Closing an energy window from both sides: two lone pairs and two unpaired electrons of triplet carbamic acid

Triplet carbamic acid (CH₃NO₂, SMILES NC(=O)O, with its heavy atoms numbered from the left). We keep 6 electrons in 6 localized ROHF/6-31G* orbitals of the triplet, and freeze the other 26. Filled in the mean field: 1 = p(O3), 2 = sp(N). Half filled: 3 = p′(O3), 4 = sp(C). Empty: 5 = outer p(O3), 6 = outer sp(N) − p(O3). Outer orbitals lie beyond the valence shells.

H = Σ h_pq E_pq + ½ Σ (pq|rs)(E_pq E_rs − δ_qr E_ps), where E_pq = a_p†a_q + b_p†b_q, and a and b annihilate up and down electrons. Our bounds are for this finite model, defined by these rounded integrals, with h_pq = h_qp, (pq|rs) = (qp|rs) = (rs|pq) and all others zero. Repulsion integrals under 8 were replaced by their mean field. All energies are in millihartree.
h11 = −2802, h22 = −2216, h33 = −2758, h44 = −2017, h55 = −1287, h66 = −1072, h12 = 29, h13 = −3, h14 = −77, h15 = 398, h23 = 207, h24 = −14, h26 = 245, h34 = 31, h35 = −4, h36 = −115, h45 = 129, h46 = −27, h56 = 11
(11|11) = 730, (11|22) = 252, (11|33) = 659, (11|44) = 365, (11|55) = 608, (11|66) = 295, (22|22) = 639, (22|33) = 289, (22|44) = 311, (22|55) = 237, (22|66) = 508, (33|33) = 733, (33|44) = 343, (33|55) = 558, (33|66) = 330, (44|44) = 586, (44|55) = 327, (44|66) = 293, (55|55) = 546, (55|66) = 274, (66|66) = 445
(13|13) = 34, (14|14) = 39, (15|15) = 134, (23|23) = 44, (24|24) = 18, (26|26) = 105, (35|35) = 15, (36|36) = 38, (45|45) = 17, (46|46) = 9
(11|14) = 86, (11|15) = −178, (11|23) = −91, (11|24) = 15, (11|26) = −23, (11|36) = 73, (11|45) = −59, (22|14) = −16, (22|15) = −14, (22|23) = 83, (22|24) = −56, (22|26) = −146, (22|34) = −8, (22|36) = −33, (22|46) = 25, (33|14) = 77, (33|15) = −168, (33|23) = −96, (33|26) = −37, (33|36) = 83, (33|45) = −54, (44|12) = −8, (44|14) = −53, (44|15) = −39, (44|23) = −13, (44|24) = 41, (44|26) = −33, (44|36) = 8, (44|45) = 14, (44|46) = −25, (55|14) = 68, (55|15) = −130, (55|23) = −72, (55|24) = 12, (55|26) = −18, (55|36) = 56, (55|45) = −45, (66|15) = −31, (66|23) = 45, (66|24) = −37, (66|26) = −104, (66|36) = −14, (66|46) = 17
(13|34) = 8, (13|35) = −12, (13|56) = −11, (14|15) = −40, (14|23) = −19, (14|36) = 18, (14|45) = −19, (15|23) = 31, (15|26) = 10, (15|36) = −49, (15|45) = 36, (23|24) = −16, (23|26) = −27, (23|36) = −26, (23|45) = 11, (24|26) = 22, (24|46) = −9, (26|36) = 21, (26|46) = −17, (36|45) = −14

We want a narrow window on the energy E of the lowest triplet. Is the lower bound or the trial state more at fault? The variational 2-RDM (two-electron reduced density matrix) lower bound, or bootstrap, is a semidefinite program. Its unknowns are the one- and two-body moments (expectation values), and it minimizes ⟨H⟩ under conditions that the true state meets. The moments that it finds, the minimizer, need not be those of any state. They can be taken real, and averaged over spin rotations. For an open shell, averaging over rotations makes the program smaller but the bound weaker. We start with the sum rules ⟨N⟩ = 6, ⟨E_pq N⟩ = 6⟨E_pq⟩ and ⟨S²⟩ = 2, and with ⟨O†O⟩ ≥ 0 for every O that removes two electrons (the P condition), adds two (Q) or moves one (G). At each step we try further conditions, going on to larger ones, up to a limit, if none gains much. We shortlist them by their results, and from that list keep the cheapest that gains at least three quarters as much as the best. We then try some larger trial states, and take the smallest that would gain more than that condition did. As if full CI were out of reach, we allow at most 160 coefficients.

For orbital 1, say, n1 = E11, m1 = 2 − n1, q1 = n1 − 1, S1 is its spin, and z1, s1 and d1 project on zero, single and double occupation. A configuration lists the number of electrons in each orbital. The upper bound comes from a cheap configuration-interaction (CI) trial state, here CI in the configurations 221100, 021120, 201102 and 120111, at −8991.295. Its main configurations, with their weights rounded down, are 221100 99.4%, 021120 0.26%, 201102 0.20%, 120111 0.05%. We start from the minimizer's likeliest configuration, and add others, now and later, in order of their gains in perturbation theory. Numbers are computed in floating point unless they are called proved. Proved bounds are rounded outwards. Unproved energies and gains can be off by 1 in their last digit, as we round them so that they add up. Working uses the printed numbers, an expectation value given without working uses the unrounded moments, and a 0 may be a small number rounded.

Step 1. P, Q and G give −9004.308, which leaves a gap of 13.013. We show a few of the moments, rounded, in units of 10⁻⁴. We mostly pick ones that differ a lot from the trial state's, or that a test below depends on.
moment | meaning | trial state | minimizer
q3 | excess electrons in p′(O3) | −6 | 158
s3 | p′(O3) singly occupied | 9994 | 9838
z1 | p(O3) empty | 27 | 37
m1n5 | holes in p(O3) times electrons in outer p(O3) | 112 | 202
m2n6 | holes in sp(N) times electrons in orbital 6 | 80 | 170
m2q3 | holes in sp(N) times excess electrons in p′(O3) | 0 | 70
E51 | an electron from p(O3) to outer p(O3) | 0 | 69
Against the trial state, the minimizer changes the terms of H that move no electrons by +15.42. Among the others, it saves most on moving an electron from p(O3) to outer p(O3) (−4.01), then an electron from sp(N) to orbital 6 (−3.67), then two electrons from p(O3) and p′(O3) to outer p(O3) and orbital 6 (−3.00).

Erdahl's T1 condition is ⟨O†O + OO†⟩ ≥ 0 for any sum O of products of three annihilators. The three-body terms cancel. T2 is like T1, but for products of a creator followed by two annihilators. The negative eigenvalues of the whole T1 matrix, over spin orbitals, add up to −631 in those units, with most weight on products of the orbitals 236 (18%), 126 (17%), 135 (9%) and 246 (5%). Those of T2 add up to −1858, led by 6†36 (6%), 5†26 (4%), 6†16 (4%) and 4†26 (4%).

To find the numbered tests, we scan thousands of simple inequalities at the minimizer, and pick a few that it breaks, favouring short ones with a large estimated gain.

(1) An odd number of electrons in sp(N), p′(O3) and orbital 6 leaves a net spin. With Y = m2 − q3 − n6 and T = S2 + S3 + S6, Y + 2Tz is odd, so its square is at least 1, and averaging over rotations gives 3Y² + 4T² ≥ 3.
⟨Y²⟩ = ⟨1 + m2 + n6 + 2 z2 − s3 + 2 d6 − 2 m2q3 − 2 m2n6 + 2 q3n6⟩ = 10000 + 144 + 89 + 2(42) − 9838 + 2(38) − 2(70) − 2(170) + 2(−9) = 57
⟨T²⟩ = ⟨¾ s2 + ¾ s3 + ¾ s6 + 2 S2·S3 + 2 S2·S6 + 2 S3·S6⟩ = ¾(60) + ¾(9838) + ¾(13) + 2(−26) + 2(0) + 2(−34) ≈ 7313
⟨3Y² + 4T² − 3⟩ = 3(57) + 4(7313) − 30000 = −577, which is impossible. The trial state gives 0.

(2) X = m1 − n5, or 2 less the electrons in p(O3) and outer p(O3), takes integer values, so X² ≥ X.
⟨X⟩ = ⟨m1 − n5⟩ = 234 − 115 = 119
⟨X²⟩ = ⟨m1 + n5 + 2 z1 + 2 d5 − 2 m1n5⟩ = 234 + 115 + 2(37) + 2(38) − 2(202) = 95
⟨½X(X − 1)⟩ = ½(95) − ½(119) = −12, which is impossible. The trial state gives 0.

Braces limit O to some orbitals. Three sets in braces give the orbitals for each of O's three factors. Doublet or quartet limits O to that spin. We can ask that a few orbitals have a positive reduced density matrix, with only the electron numbers and spins that the other orbitals can complete. Its higher moments are new unknowns, shared with any other condition on those orbitals.
A condition's cost is its number of Lagrange multipliers: one for an equation or inequality, and r(r + 1)/2 for each spin block with r rows, which makes 2034 for P, Q and G. Its least eigenvalue is that of its matrix at the current minimizer, in the moments' units, with a row for each distinct product of operators. Its gain is the rise in the bound when we add it and solve again. A density matrix has a row for each allowed state. Higher moments are chosen to make the least eigenvalue as large as possible, even where kept conditions share them.
To search for good orbitals for a type of condition, we estimate the gains of many choices, solve with up to three of the most promising, and list the best. Other candidates may just take the orbitals of a numbered test. In all we solve with 14 conditions, and list 6.
condition | cost | least eigenvalue | gain
density matrix of {1,5} | 15 | −1.7 | 0.080
(1) for every choice of orbitals | 20 | – | 0.523
T2 on {3,6} | 39 | −17 | 0.125
T1 on {6}{2,3}{1,2,6} | 51 | −24 | 0.740
density matrix of {2,3,6} | 103 | −1.7 | 1.034
doublet T2 on {1,2,4}†{6}{2,3,6} | 120 | −24 | 0.290
We keep the density matrix of {2,3,6}, and the gap falls to 11.979.

We can also lower the upper bound. The trial state has 6 coefficients, one for each spin-adapted configuration, and we try some with more.
trial state | coefficients | fall in energy
the same CI with 211101 and 112110 added | 12 | 2.141
CI with a fixed number of electrons in each group of orbitals (2 in {1,5}, 2 in {2,6}, 1 in {3}, 1 in {4}) | 25 | 0.881
CI with at most two singly occupied orbitals | 90 | 2.749
CISD (up to two electrons moved from 221100) | 96 | 7.549
We move to the same CI with 211101 and 112110 added, at −8993.436, and the gap falls to 9.838.

Step 2.
moment | meaning | trial state | minimizer
q3 | excess electrons in p′(O3) | 0 | 139
s3 | p′(O3) singly occupied | 9989 | 9856
m2n6 | holes in sp(N) times electrons in orbital 6 | 92 | 171
S1·S6 | spin correlation of p(O3) and orbital 6 | 0 | 14
E51 | an electron from p(O3) to outer p(O3) | 0 | 69

The negative eigenvalues of T1 add up to −427, led by 126 (17%), 135 (11%), 125 (8%) and 236 (6%). Those of T2 add up to −1399, led by 5†15 (4%), 2†12 (4%), 4†26 (3%) and 5†45 (3%).

(3) The spin of p(O3) can couple to orbital 6 only while that holds one electron, and S1·S6 is −¾ in a singlet and ¼ in a triplet. So S1·S6 ≤ ¼ s6.
⟨¼ s6 − S1·S6⟩ = ¼(22) − 14 = −8.5, which is impossible. The trial state gives 3.8.

(4) This tests the amplitude for moving an electron from p(O3) to sp(C) with the T2 operators u = E12a6, v = E42a6 and w = E53a6, writing (u,v) for ⟨u†v + vu†⟩.
(u,u) = ⟨m2 − ½ m1m2 + ½ m1n6 − ½ m2n6 − 2 S1·S2⟩ = 147 − ½(100) + ½(85) − ½(171) − 2(22) = 10
(v,v) = ⟨½ m2 + ½ n6 + ½ m2q4 − ½ m2n6 − ½ q4n6 − 2 S2·S4⟩ = ½(147) + ½(94) + ½(40) − ½(171) − ½(22) − 2(4) = 36
(w,w) = ⟨½ n5 + ½ n6 − ½ q3n5 + ½ q3n6 − ½ n5n6 − 2 S3·S5⟩ = ½(107) + ½(94) − ½(0) + ½(4) − ½(64) − 2(4) = 62.5
(u,v) = ⟨−½ E41n6 + E42E21⟩ = −½(−2) + (−36) = −35
(u,w) = ⟨E21E53⟩ = 3
(v,w) = ⟨E53E24⟩ = −39
For O = 2u + 2v + w, (O,O) = 4(10) + 4(36) + 62.5 + 8(−35) + 4(3) + 4(−39) = −177.5, which is impossible. The trial state gives 71. Mixing in 177.5/248.5 ≈ 71% of the trial state would repair it, so alone it can close at most that much of the gap.

We solve with 17 conditions, and list 9.
condition | cost | least eigenvalue | gain
(4) alone | 1 | – | 0.031
(4) with any coefficients | 6 | −20 | 0.033
density matrix of {1,6} | 15 | −4.4 | 0.021
(3) for every choice of orbitals | 30 | – | 0.037
T1 on {1,4,5} | 37 | −14 | 0.161
T1 on {6}{2,3}{1,2,6} | 51 | −19 | 0.096
density matrix of {1,4,5} | 103 | −1.8 | 0.425
doublet T2 on {1,5,6}†{1,5}{3,6} | 300 | −15 | 0.101
T1 on {1,4,5}{1,4,5}{1,2,3,4} | 379 | −24 | 0.619
We keep T1 on {1,4,5}{1,4,5}{1,2,3,4}, and the gap falls to 9.219.

trial state | coefficients | fall in energy
the same CI with 021210 and 121110 added | 16 | 1.821
the same CI with 021210, 121110, 121020 and 112200 added | 18 | 2.972
CI with at most two singly occupied orbitals | 90 | 0.608
CISD (up to two electrons moved from 221100) | 96 | 5.408
We move to the same CI with 021210 and 121110 added, at −8995.257, and the gap falls to 7.398.

Step 3. The unit is now 10⁻⁵.
moment | meaning | trial state | minimizer
q3 | excess electrons in p′(O3) | −1 | 892
s3 | p′(O3) singly occupied | 99896 | 99056
S1·S6 | spin correlation of p(O3) and orbital 6 | 1 | 134
E31E42 | electrons from p(O3) to p′(O3) and from sp(N) to sp(C) | 0 | −7061
E41E32 | electrons from p(O3) to sp(C) and from sp(N) to p′(O3) | 0 | 7067
Against the trial state, the minimizer changes the terms of H that move no electrons by +9.71. Among the others, it saves most on moving two electrons from p(O3) and sp(N) to p′(O3) and sp(C) (−2.69), then two electrons from p(O3) and p′(O3) to outer p(O3) and orbital 6 (−2.47), then a pair from sp(N) to orbital 6 (−2.24).

The negative eigenvalues of T1 add up to −2856, led by 126 (16%), 236 (12%), 136 (8%) and 246 (7%). Those of T2 add up to −12910, led by 4†26 (4%), 1†26 (3%), 6†26 (3%) and 6†16 (3%).

(5) While orbital 6 holds one electron, the other orbitals have spin ½ or 3/2, to make 1 in all. Then S6·S = ½(S² + S6² − (S − S6)²) is 1 or −½. So S6·S ≤ s6.
⟨S6·S⟩ = ⟨¾ s6 + S1·S6 + S2·S6 + S3·S6 + S4·S6 + S5·S6⟩ = ¾(220) + 134 + 23 + (−76) + 13 + 34 = 293
⟨s6 − S6·S⟩ = 220 − 293 = −73, which is impossible. The trial state gives 54. So alone it can close at most 73/127 ≈ 57% of the gap.

(6) This tests the amplitude for moving two electrons from p(O3) and sp(N) to p′(O3) and sp(C) with the T2 operators u = E42a6, v = E12a6 and w = E13a6.
(u,u) = ⟨½ m2 + ½ n6 + ½ m2q4 − ½ m2n6 − ½ q4n6 − 2 S2·S4⟩ = 308
(v,v) = ⟨m2 − ½ m1m2 + ½ m1n6 − ½ m2n6 − 2 S1·S2⟩ = 147
(w,w) = ⟨1 − ½ m1 − q3 − ½ n6 + ½ m1q3 + ½ m1n6 + ½ q3n6 − 2 S1·S3⟩ = 98691
(u,v) = ⟨−½ E41n6 + E42E21⟩ = −406
(u,w) = ⟨E31E42⟩ = −7061
(v,w) = ⟨−E32 + ½ E32n6 + E31E12⟩ = 4389
For O = 20u + 10v + w, (O,O) = 400(308) + 100(147) + 98691 + 400(−406) + 40(−7061) + 20(4389) = −120469, which is impossible. The trial state gives 140662. So alone it can close at most 120469/261131 ≈ 46% of the gap.

We solve with 14 conditions, and list 9.
condition | cost | least eigenvalue | gain
(6) alone | 1 | – | 0.057
(5) alone | 1 | – | 0.017
(5) for every choice of orbitals | 6 | – | 0.050
T2 on {1,4}†{6}{2,3} | 46 | −126 | 0.083
density matrix of {1,4,5} | 103 | −3.8 | 0.167
T1 on {2,3,4,6} | 220 | −70 | 0.182
density matrix of {1,2,4,6} | 813 | −5.6 | 0.708
quartet T2 on {1,3,4,5}†{1,4,5,6}{3,4,5,6} | 820 | −25 | 0.088
doublet T2 on {1,2,4,5,6}†{2,6}{2,3,6} | 820 | −227 | 0.577
We keep the density matrix of {1,2,4,6}, and the gap falls to 6.690.

trial state | coefficients | fall in energy
the same CI with 121020 and 112200 added | 18 | 1.151
the same CI with 121020, 112200, 202101, 201201, 210102, 211002, 212100 and 120201 added | 24 | 2.976
CISD (up to two electrons moved from 221100) | 96 | 3.587
multireference CISD (up to two electrons moved from 221100 or 021120) | 138 | 3.684
We move to the same CI with 121020 and 112200 added, at −8996.408, and the gap falls to 5.539.

Step 4. The unit is now 10⁻⁴.
moment | meaning | trial state | minimizer
m2 | holes in sp(N) | 67 | 135
q3 | excess electrons in p′(O3) | 11 | 73
s3 | p′(O3) singly occupied | 9979 | 9919
E62² | a pair from sp(N) to orbital 6 | −898 | −1063
E51E63 | electrons from p(O3) to outer p(O3) and from p′(O3) to orbital 6 | 321 | 536

The negative eigenvalues of T1 add up to −151, led by 236 (14%), 256 (13%), 246 (11%) and 126 (7%). Those of T2 add up to −638, led by 1†26 (4%), 3†26 (4%), 6†36 (4%) and 5†15 (4%).

We solve with 11 conditions, and list 5.
condition | cost | least eigenvalue | gain
T2 on {2,3,4} | 423 | −2.6 | 0.004
density matrix of {1,3,5,6} | 813 | −0.28 | 0.740
doublet T2 on {1,2,4,5,6}†{2,6}{2,3,6} | 820 | −10 | 0.227
doublet T2 on {1,3,4,5,6}†{2,3,6}{2,3,6} | 1035 | −12 | 0.310
T1 on {1,3,6}{2,3,6}{2,3,4,5} | 1126 | −11 | 0.349
We keep the density matrix of {1,3,5,6}, and the gap falls to 4.799.

trial state | coefficients | fall in energy
the same CI with 202101 and 201201 added | 20 | 0.856
the same CI with 202101, 201201, 210102, 212100, 211002, 120201, 122100 and 121200 added | 26 | 2.047
CISD (up to two electrons moved from 221100) | 96 | 2.436
multireference CISD (up to two electrons moved from 221100 or 021120) | 138 | 2.533
We move to the same CI with 202101 and 201201 added, at −8997.264, and the gap falls to 3.943.

We stop here, at our limit of four steps.

T2′ extends T2 by letting each of its two squares add its own single annihilators, on any of the same orbitals, to O.
These four additions cost 2108. Leaving out each addition in turn would lose 0.445, 0.570, 0.568 and 0.740. For comparison, with the last trial state, P, Q and G would leave 4.424 with all of T1 at a cost of 2695, or 2.297 with all of T2′ at a cost of 30201.

For the member of the multiplet with Sz = S, which S₊ annihilates, instead of the average over rotations, P, Q and G alone would cost 5772 and leave an energy gap of 2.269.

For the conditions that we kept, the Lagrange multipliers write H as a constant plus terms with nonnegative expectation values (a sum-of-squares certificate, too long to print). Rounding them and the trial state, checking in exact arithmetic and rounding the result outwards proves −9001.208 ≤ E ≤ −8997.263.
Evaluating the certificate in the trial state shows where the remaining gap is, rounded so as to add up: 0.093 in P, 0.239 in Q, 2.099 in G, 0.341 in the density matrix of {2,3,6}, 0.420 in T1 on {1,4,5}{1,4,5}{1,2,3,4}, 0.391 in the density matrix of {1,2,4,6} and 0.360 in the density matrix of {1,3,5,6}. Full CI, which is affordable here, gives −8999.038, so 1.774 of the gap is the trial state's own error.